Randomly frozen atoms in a harmonic triangular lattice: the zero-point energy

Atoms of mass 1 on the infinite triangular lattice have one displacement x each. A site has 6 neighbours. A bond costs ½K(x_i − x_j)², with K = 1, and each site has a tether x². Independently, with probability 2/3, each atom is frozen in place.
Bound the quantum ground-state energy per atom, e, with ħ = 1.

Bounds and ranges, including those in percent, are rounded outwards (lower ends down, upper ends up). Gaps and other percentages come from the printed bounds.

Let ξ = 1 or 0 be the factor on an atom's inverse mass, so that ξ_k = ⟨ξᵏ⟩ = 1/3 for every k ≥ 1. With D the force-constant matrix in mass-weighted coordinates, e = ½ tr √D per atom. This is 1.393451 to 1.393452 if every ξ = 1, and 0 if every ξ = 0. It is jointly concave in the ξ's and, as a trace norm, jointly convex in their square roots. By Jensen's inequality, the uniform crystal with ξ = 1/3 gives e ≤ 0.805, and that with ξ = 1/9 = ⟨√ξ⟩² gives e ≥ 0.464. The latter is also the energy of two pure domains, up to rounding.

At most μ₀ = 1/3 mode per atom can have ω > 0. The moments μ_k = tr Dᵏ per atom are sums over closed walks on the atoms. Staying has the weight 8/m, and stepping along a bond −K/m. Using one atom j times brings a factor ξ_j:
μ₁ = 8ξ₁ = 8/3
μ₂ = 64ξ₂ + 6ξ₁² = 22
μ₃ = 512ξ₃ + 144ξ₁ξ₂ − 12ξ₁³ = 1676/9
μ₄ = 4096ξ₄ + 1536ξ₁ξ₃ + 774ξ₂² − 324ξ₁²ξ₂ + 24ξ₁⁴ = 43478/27
μ₅ = 32768ξ₅ + 15360ξ₁ξ₄ + 15600ξ₂ξ₃ − 2640ξ₁²ξ₃ − 2700ξ₁ξ₂² + 720ξ₁³ξ₂ − 60ξ₁⁵ = 1148056/81

Now 2e sums ω over the modes, and μ_k sums ω²ᵏ. By Hölder's inequality, e ≤ ½√(μ₀μ₁) ≤ 0.4715 and e ≥ ½√(μ₁³/μ₂) ≥ 0.4642. Polynomials that are nonnegative for ω ≥ 0 and have no odd power beyond ω, summed over the modes, do better:
(ω − 3)⁴(ω² + 12ω + 45) = ω⁶ − 45ω⁴ + 1215ω² − 3888ω + 3645 ≥ 0, so 7776e ≤ 3645μ₀ + 1215μ₁ − 45μ₂ + μ₃, or e ≤ 0.4696.
ω(ω − 3)⁴(ω³ + 12ω² + 52.2ω + 86.4) = ω⁸ − 37.8ω⁶ + 567ω⁴ − 5103ω² + 6998.4ω ≥ 0, so 13996.8e ≥ 5103μ₁ − 567μ₂ + 37.8μ₃ − μ₄, or e ≥ 0.4688.

Such polynomials with n double roots need the moments up to μ_2n, and the best roots are Gauss nodes. The moments are exact, from an expansion in the fluctuations of ξ with the listed number of terms.
n | μ_2n/μ_(2n−1) | terms | e ≥ | e ≤ | gap/upper bound | seconds from n − 1 to n
2 | 8.65 | 374 | 0.469263 | 0.469462 | 0.042% | 0.003
3 | 8.93 | 2848 | 0.469425 | 0.469435 | 0.0021% | 0.008
In all, 0.469425 ≤ e ≤ 0.469435.

The random mixture lies 1.063% to 1.066% above two pure domains. At other probabilities, with n = 5:
probability | μ₁ | μ₂ | e ≥ | e ≤ | excess over domains
0.1 | 7.2 | 62.46 | 1.256423 | 1.256430 | 0.184% to 0.186%
0.25 | 6 | 51.375 | 1.049719 | 1.049722 | 0.443% to 0.444%
0.5 | 4 | 33.5 | 0.702514 | 0.702516 | 0.830% to 0.832%
0.75 | 2 | 16.375 | 0.352462 | 0.352463 | 1.176% to 1.178%
0.9 | 0.8 | 6.46 | 0.141251 | 0.141252 | 1.367% to 1.369%